Quantum Max Cut on a graph with 7 vertices and 14 edges

On 7 qubits, hᵢⱼ = (1 − SWAPᵢⱼ)/2 projects on a singlet. Bound the top eigenvalue λ of Σ hᵢⱼ over the 14 edges 1–2, 1–4, 1–7, 2–3, 2–5, 2–6, 3–4, 3–7, 4–5, 4–6, 4–7, 5–6, 5–7, 6–7.

Bounds are rounded outwards (lower ones down, upper ones up). Percentages come from the printed bounds, and the share of λ that the cut achieves is rounded down.

Any state's score bounds λ from below. A maximum cut, {1,3,5,6} | {2,4,7}, misses 4–7, 5–6, and scores 12/2 as a product state. Singlets on the matching 2–6, 3–7, 4–5 leave 1/4 on the other edges, and score 3 + 11/4 = 5.75.

From above, a star of d edges has Σh ≤ (d+1)/2, so the positive parts of 2⟨h⟩ − 1 form a fractional matching. Its dual, yᵢ + yⱼ ≥ 1 with y = 1/2 on every vertex, gives λ ≤ (14 + 3.5)/2 = 8.75.

Squares of Hermitian operators are nonnegative, and expand by h² = h and {hᵢⱼ, hᵢₖ} = (hᵢⱼ + hᵢₖ − hⱼₖ)/2. Images are under the 8 symmetries generated by (1 3), (5 6) and (4 7).
  (2 − (h₁₂ + h₁₄ + h₁₇))² = 4 − 2(h₁₂ + h₁₄ + h₁₇) − 0.5(h₂₄ + h₂₇ + h₄₇), weight 3, 2 images
  (5 − 2(h₁₂ + h₂₃ + h₂₅ + h₂₆))² = 25 − 10(h₁₂ + h₂₃ + h₂₅ + h₂₆) − 2(h₁₃ + h₁₅ + h₁₆ + h₃₅ + h₃₆ + h₅₆), weight 3
  (5 − 2(h₁₄ + h₃₄ + h₄₅ + h₄₆) − 3h₄₇)² = 25 − 7(h₁₄ + h₃₄ + h₄₅ + h₄₆) − 9h₄₇ − 2(h₁₃ + h₁₅ + h₁₆ + h₃₅ + h₃₆ + h₅₆) − 3(h₁₇ + h₃₇ + h₅₇ + h₆₇), weight 3, 2 images
  (3 − 2(h₂₅ + h₂₆ + h₅₆))² = 9 − 6(h₂₅ + h₂₆ + h₅₆), weight 1
  (3 − 2(h₄₅ + h₄₆ + h₅₆))² = 9 − 6(h₄₅ + h₄₆ + h₅₆), weight 1, 2 images
The weighted sum is ≥ 0, with constant 2×3×4 + 3×25 + 2×3×25 + 9 + 2×9 = 276. Dropping non-edges, each coefficient of −h should reach 36:
  1–2, 2–3: 3×2 + 3×10 = 36
  1–4, 1–7, 3–4, 3–7: 3×2 + 3×7 + 3×3 = 36
  2–5, 2–6: 3×10 + 6 = 36
  4–5, 4–6, 5–7, 6–7: 3×7 + 3×3 + 6 = 36
  4–7: 2×3×0.5 + 2×3×9 = 57
  5–6: 3×3×2 + 3×6 = 36
So λ ≤ 276/36 < 7.6667.

Diagonalization certifies 7.49999 ≤ λ ≤ 7.50001. Measured from the lower end, the stars are 17% off and these squares 2.2%. At level k of a hierarchy, a semidefinite program finds the best sum of squares of degree-k polynomials in Paulis or swaps:
  Pauli level 1 (9 moments): λ ≤ 11.0001, 47% off
  swap level 1 (36 moments): λ ≤ 7.50001, <0.001% off
  Pauli level 2 (36 moments): λ ≤ 7.50001, <0.001% off
  swap level 2 (59 moments, 0.4 s): λ ≤ 7.50001, <0.001% off

Total spin 7/2 scores 0. For each lower total spin S, the top eigenvalue, and its bound from swap level 1 with ⟨hS²⟩ = S(S+1)⟨h⟩ imposed:
  S = 5/2, irrep [6,1], dimension 7 − 1 = 6: 3.5; bound 3.501
  S = 3/2, irrep [5,2], dimension 21 − 7 = 14: 6; bound 6.001
  S = 1/2, irrep [4,3], dimension 35 − 21 = 14: 7.5; bound 7.501
Only S = 1/2 has a bound reaching λ.

By the printed squares alone, the cut achieves 6/7.6667 ≥ 78.2% of λ.